A stack of five layers of electrons

Fermions with the Coulomb interaction fill parallel planes, each with density 1/(πr_s²) and a neutralizing background in that plane, with no tunnelling. In Hartree units, we bound the ground-state energy per particle, ε, for d = 0.6, 1 and 2.

Layer | Height z | Charge | r_s | Flavours | Principal masses
1 | 0 | −1 | 1.5 | 1 | 5, 45
2 | d | −1 | 1.5 | 1 | 5, 25
3 | 3d | −1 | 0.8 | 2 | 1, 5
4 | 4d | −1 | 1 | 2 | 1, 2
5 | 6d | −1 | 0.8 | 2 | 1, 5

Bounds on ε are rounded outwards (lower ones down, upper ones up). Gaps and the trial's gain come from the printed numbers.

A layer with ν flavours has kinetic energy at least t = 1/(ν m r_s²), and its Fermi sea has the exchange energy −8/(3π√ν r_s), with m the masses' geometric mean and exchange reduced by the ellipse. From above, each layer is independently a sea, a polarized sea or a crystal (a polarized determinant of Gaussians on a triangular lattice). Let x be its share of the particles.

Layer | Share x | t | Exchange | Best state | Kinetic | Potential
1 | 64/722 | 0.0296 | −0.526 | crystal | 0.0855 | −0.6495
2 | 64/722 | 0.0398 | −0.544 | crystal | 0.0923 | −0.6495
3 | 225/722 | 0.3494 | −0.721 | sea | 0.3494 | −0.7210
4 | 144/722 | 0.3536 | −0.596 | sea | 0.3536 | −0.5957
5 | 225/722 | 0.3494 | −0.721 | sea | 0.3494 | −0.7210
So Σxt = 0.2944 and ε ≤ −0.379.

From below (Onsager, Lieb–Narnhofer), smear each charge of layer i, and its background, over a ball of radius Rᵢ, and let zᵢⱼ be the layers' distances. By Newton's theorem that can only lower repulsion. The smeared energy is positive, once the self-energies 3x/(5R) are added. A sheet's potential is −2πn|z|, so unsmearing the backgrounds costs xᵢ⟨|zᵢⱼ + h − h′| − zᵢⱼ⟩/r_s,j² for each ordered pair of layers, h and h′ being heights in their balls. Within a layer that's 18xR/(35r_s²). For hollow shells 3/5 and 18/35 become 1/2 and 2/3.

d = 0.6 | 1 | 2 | 3 | 4 | 5
R | 1.22 | 1.12 | 0.75 | 0.8 | 0.85
R/r_s | 0.81 | 0.75 | 0.94 | 0.80 | 1.1
self-energy | 0.0436 | 0.0475 | 0.2493 | 0.1496 | 0.2200
own background | 0.0247 | 0.0227 | 0.1878 | 0.0821 | 0.2129
The overlap 3–4 (0.75 + 0.8 > 0.6) costs 0.0315, 1–2 (1.22 + 1.12 > 0.6) costs 0.0140, 2–3 (1.12 + 0.75 > 1.2) costs 0.0015 and 4–5 (0.8 + 0.85 > 1.2) costs 0.0008. The remaining overlaps 1–3 and 2–4 together cost less than 0.0001. So ε ≥ 0.2944 − 0.7100 − 0.5302 − 0.0479, which certifies −0.994.

d = 1 | 1 | 2 | 3 | 4 | 5
R | 1.32 | 1.32 | 0.82 | 0.95 | 0.86
R/r_s | 0.88 | 0.88 | 1.0 | 0.95 | 1.1
self-energy | 0.0403 | 0.0403 | 0.2280 | 0.1260 | 0.2174
own background | 0.0267 | 0.0267 | 0.2053 | 0.0974 | 0.2154
The overlap 3–4 (0.82 + 0.95 > 1) costs 0.0076 and 1–2 (1.32 + 1.32 > 1) costs 0.0072. The remaining overlap 2–3 costs less than 0.0001. So ε ≥ 0.2944 − 0.6520 − 0.5715 − 0.0149, which certifies −0.944.

d = 2 | 1 | 2 | 3 | 4 | 5
R | 1.55 | 1.55 | 0.86 | 1.08 | 0.86
R/r_s | 1.0 | 1.0 | 1.1 | 1.1 | 1.1
self-energy | 0.0343 | 0.0343 | 0.2174 | 0.1108 | 0.2174
own background | 0.0314 | 0.0314 | 0.2154 | 0.1108 | 0.2154
The overlap 1–2 (1.55 + 1.55 > 2) costs 0.0006. So ε ≥ 0.2944 − 0.6142 − 0.6044 − 0.0006, which certifies −0.925.

ε ≥ | d = 0.6 | d = 1 | d = 2
equal shells | −1.065 (R = 0.67) | −1.011 (R = 0.73) | −0.998 (R = 0.77)
unequal shells | −1.048 | −0.994 | −0.973
unequal balls | −0.994 | −0.944 | −0.925
best gap/0.673, the trial's gain over Σxt | 91% | 84% | 81%